A moment bootstrap for the spinless t–V model on the square lattice at n = 1/5

Spinless fermions move on an infinite two-dimensional lattice. The bond vectors, in the lattice basis, are (1,0), (0,1). Each site has four bonds.

  H = Σ_bonds [−t T_ij + V n_i n_j],

with T_ij = c†_i c_j + h.c. and n_i = c†_i c_i. Here t = 1 and V = 1.5. There are n = 1/5 fermions per site, and e is the ground-state energy per site. Which families of operators raise the lower bound on e most?

Bounds on e are rounded outwards (lower ones down, upper ones up), and a tiny safety margin can shift even round values. Gaps and percentages come from the rounded bounds.

For any operators O_a, the matrix ⟨O_a† O_b⟩ is positive semidefinite. The expectation values (moments) of a ground state averaged over the symmetries of H obey this. So the least energy of all symmetric moments that do, and that have the given density, is a lower bound, which a sum of squares certifies. Sites are named by position, so 10 is the site at (1,0). The equation of motion
  [c(11), H] = −[c(01) + c(10) + c(12) + c(21)] + 1.5 [n(01) + n(10) + n(12) + n(21)] c(11)
suggests which O to try.

Positive density matrices on single bonds, kept throughout, give e ≥ −0.80001. At that optimum the amplitudes g = ⟨c†_i c_j⟩ around a site have Σg² = 4 × 0.200² ≈ 0.160, about at Pauli's limit ⟨n⟩(1 − ⟨n⟩) = 0.200 × 0.800 ≈ 0.160. Operators are taken from windows: those of radius 0 to 4, counted in bonds, around the sites 00 01 10 hold 3, 10, 21, 36 and 55 sites. Taking as O every c_i and c†_i in the largest window gives −0.58633. With windows of radius 0, 1, 2, 3 and 4 this bound is −0.80001, −0.63530, −0.60410, −0.59441 and −0.58633.

Upper bounds come from trial states. Uncorrelated sites, filled at random, have energy 0.12. A Hartree–Fock state with about equal densities on all sites gives e ≤ −0.51575. Separate strips holding 9/10 of the bonds, in matrix-product states of bond dimension 50, give e ≤ −0.48871. A gap is the distance from a lower bound to −0.51575, relative to the energy 0.12 + 0.51575 = 0.63575 gained over the uncorrelated sites.

Each round now tries every remaining family and keeps the best. One-site operators fill the window of radius 4, and the others that of radius 3, which has 56 bonds. Here a pair i, j is a bond; l is two bonds from i; ñ_i = n_i − ½. Adjoints are included. The 6-site ρ is the density matrix of the sites 00 01 02 10 11 12. A ground state also has ⟨[H, O]⟩ = 0, which is tried for number-conserving O of low degree whose equation needs no new moments. Trials above a size limit were skipped. Each entry is the rise of the rounded lower bound, in percent of the distance 0.07058 from −0.58633 to the upper bound, and 0 stands for anything under 0.05.
family | new moments at first | round 1 | round 2 | round 3
{n_i, c†_i c_j} | 171 | 0 | 1.2 | 0
c_i c_j | 49 | 0 | 0 | 0
ñ_i c_j | 237 | 38.8 | kept | kept
c†_i c_l | 253 | 0 | 0 | 0
c_i c_l | 128 | 0 | 0 | 0
ñ_i c_l | 591 | 0 | not tried | not tried
6-site ρ | 135 | 3.9 | 8.9 | kept
⟨[H, O]⟩ = 0 | 0 | no equations | no equations | 0.1
Once ñ_i c_j is in, the gain from 6-site ρ grows from 3.9% to 8.9%. Once ñ_i c_j is in, the gain from {n_i, c†_i c_j} grows from 0% to 1.2%. Most of what {n_i, c†_i c_j} offered in round 2 is also supplied by 6-site ρ.

In the ladder each row adds to those above it. The last columns are some uncertified means at one optimum. Sums and limits use their unrounded values.
added | moments | largest matrix | seconds for this solve alone | lower bound | gap | T_ij | n_i n_j | Σg² | Pauli's limit
bonds only | 3 | 2 | <0.1 | −0.80001 | 45% | 0.400 | 0.000 | 0.160 | 0.160
c_i | 36 | 55 | <0.1 | −0.58633 | 11% | 0.293 | 0.000 | 0.086 | 0.160
ñ_i c_j | 273 | 167 | 2 | −0.55896 | 6.8% | 0.286 | 0.004 | 0.082 | 0.160
6-site ρ | 385 | 167 | 3 | −0.55267 | 5.8% | 0.286 | 0.007 | 0.082 | 0.160
⟨[H, O]⟩ = 0 | 385 | 167 | 3 | −0.55259 | 5.8% | 0.286 | 0.007 | 0.082 | 0.160
all the others at once | 2247 | 362 | 110 | −0.54559 | 4.7% | 0.287 | 0.010 | 0.083 | 0.160

From the bound −0.55259 after round 3, leaving out c_i costs 0.05234; ñ_i c_j costs 0.02823; 6-site ρ costs 0.00637; ⟨[H, O]⟩ = 0 costs 0.00008.

The gap 0.02984 of the best bound splits among the terms of H by the difference of their uncertified means:
term | coefficient per site | mean in the bound | in the best trial state | part of the gap
T_ij | −2 | 0.2874 | 0.2870 | 0.001
n_i n_j | 3 | 0.0097 | 0.0194 | 0.029

Result: −0.54559 ≤ e ≤ −0.51575, a gap of 4.7%.